The ground-state spin of Fe₈ as a sulfide-bridged trigonal prism with both ends capped

Sites 1, 3, 6, 8 are Fe²⁺ (s = 2); sites 2, 4, 5, 7 are Fe³⁺ (s = 5/2). H = Σ J Sᵢ·Sⱼ over 15 bonds (model values, cm⁻¹):
J = 250 on 1–2, 1–4, 2–4, 5–7, 5–8, 7–8
J = 200 on 2–5, 4–7
J = 150 on 1–3, 2–3, 3–4, 3–6, 5–6, 6–7, 6–8
Without diagonalizing, which total spin from 0 to 18 has the least energy E(S)? M is the total Sᶻ.

Bounds, including those in the coupled state's steps, are rounded outwards (lower ones down, upper ones up). Differences and the percentage come from the printed bounds.

Lieb–Mattis fails on the loop 1–2–3–1, with its 3 antiferromagnetic bonds. A best collinear state turns 3, 4, 5, 8 down and frustrates 1–2, 3–4, 5–8, 6–7, for an energy −15425 + 2×4000 = −7425 and |M| = 0.

S(A) sums the spins on the sites A, and a ⊗ b → c gives the sizes of two spins and of their sum. In a coupled state Sᵢ acts as gᵢS(A) (projection theorem), with g = 1 at first. Joining A to B adds the energy K times the product S(A)·S(B), where K = Σ J gᵢgⱼ over the bonds between them:
  Align S(1,6) to 4: g = 1/2.
  Align S(2,7) to 5: g = 1/2.
  S(2,7) with S₄, 5 ⊗ 5/2 → 5/2: product (8.75 − 30 − 8.75)/2 = −15, K = 250×(1/2) + 200×(1/2) = 225, energy −3375; g scales by (30 − 15)/8.75 = 12/7 and −5/7.
  S(1,6) with S₃, 4 ⊗ 2 → 2: product (6 − 20 − 6)/2 = −10, K = 2×150×(1/2) = 150, energy −1500; g scales by (20 − 10)/6 = 5/3 and −2/3.
  S(1,3,6) with S₅, 2 ⊗ 5/2 → 9/2: product (24.75 − 6 − 8.75)/2 = 5, K = 150×(5/6) = 125, energy 625; g scales by (6 + 5)/24.75 = 4/9 and 5/9.
  S(2,4,7) with S₈, 5/2 ⊗ 2 → 9/2: product (24.75 − 8.75 − 6)/2 = 5, K = 250×(6/7) = 1500/7, energy 7500/7; g scales by (8.75 + 5)/24.75 = 5/9 and 4/9.
  S(1,3,5,6) with S(2,4,7,8), 9/2 ⊗ 9/2 → 0: product (0 − 24.75 − 24.75)/2 = −24.75, K > 235.7436, energy < −5834.65.
So min E ≤ −3375 − 1500 + 625 + 7500/7 − 5834.65 < −9013.2, with S = 0. A matrix-product state certifies E(0) ≤ −9443.4. Any sector with a lower bound above that is out.

Split H − 650M into solvable pieces, whose minima add up to a lower bound. M′ is a piece's own M:
  200 S₂·S₅ is least at 5/2 ⊗ 5/2 → 0: 200×(−8.75) = −1750; likewise S₄·S₇
  150 S₃·S₆ − 200M′ is least at 2 ⊗ 2 → 1: 150×(−5) − 200×1 = −950
  50 S(1,2,4)² − 200M′ is least at spin 1: 50×2 − 200×1 = −100; likewise S(5,7,8)²
  75 S(1,2,3,4)² − 450M′ is least at spin 2: 75×6 − 450×2 = −450; likewise S(5,6,7,8)²
Bonds in several pieces get their full J: 150 + 100 = 250 on 1–2, 2–4 (and bonds equivalent by symmetry). The pieces' fields total 450 + 200 = 650 on every site. Subtract the squares' s(s+1) terms, 6775. The sum is −2×1750 − 950 − 2×100 − 2×450 − 6775 = −12325, so at M = S, E(S) ≥ −12325 + 650S. That reaches −9443.4 at S ≈ 4.43, and excludes S ≥ 5.

A moment bound minimizes ⟨H⟩ requiring only ⟨O†O⟩ ≥ 0 for spin polynomials O of a given degree (at degree 3, scalars and vectors on connected sites), and that S² acts as S(S+1) in the moments used. Optimality adds two facts about a sector's lowest state: ⟨[H, Sᵢ·Sⱼ×Sₖ]⟩ = 0, and ⟨[O, [H, O]]⟩ ≥ 0 for O = Σ c Sᵢ·Sⱼ. Certified bounds on E(S) (costs are for S = 0), with a dash where one wasn't run:
S | multiplets | degree 1 (11 moments, <0.1 s) ≥ | degree 2 (135, <0.1 s) ≥ | + optimality (135, 0.1 s) ≥ | + degree 3 (796, 2 s) ≥ | trial ≤
0 | 1650 | −10815.1 | −9609.9 | −9565.0 | −9466.8 | −9443.4
1 | 4735 | −10704.8 | −9498.3 | −9457.7 | −9364.9 | −9323.1
2 | 7221 | −10484.2 | −9273.5 | – | – | –
3 | 8844 | −10153.3 | −8932.8 | – | – | –
4 | 9500 | −9712.1 | −8475.1 | – | – | –
The spins not listed are already excluded.

Degree 1 removes none; degree 2 removes S = 2, 3 and 4; optimality removes none; degree 3 removes S = 1. E(0) is enclosed to 23.4 cm⁻¹ (0.25% of 9443.4). So the ground state has S = 0, as the collinear state suggests. The lowest level of another spin lies between −9364.9 + 9443.4 = 78.5 and −9323.1 + 9466.8 = 143.7 cm⁻¹ higher.

Uncertified, symmetrized ⟨Sᵢ·Sⱼ⟩ at S = 0 in the last relaxation (trial state in brackets), for one bond of each symmetry class: −2.29 (−2.30) on 1–2, −2.08 (−1.92) on 1–3, −0.59 (−0.64) on 2–3, −4.94 (−4.89) on 2–4, −7.26 (−7.26) on 2–5, −5.51 (−5.52) on 3–6.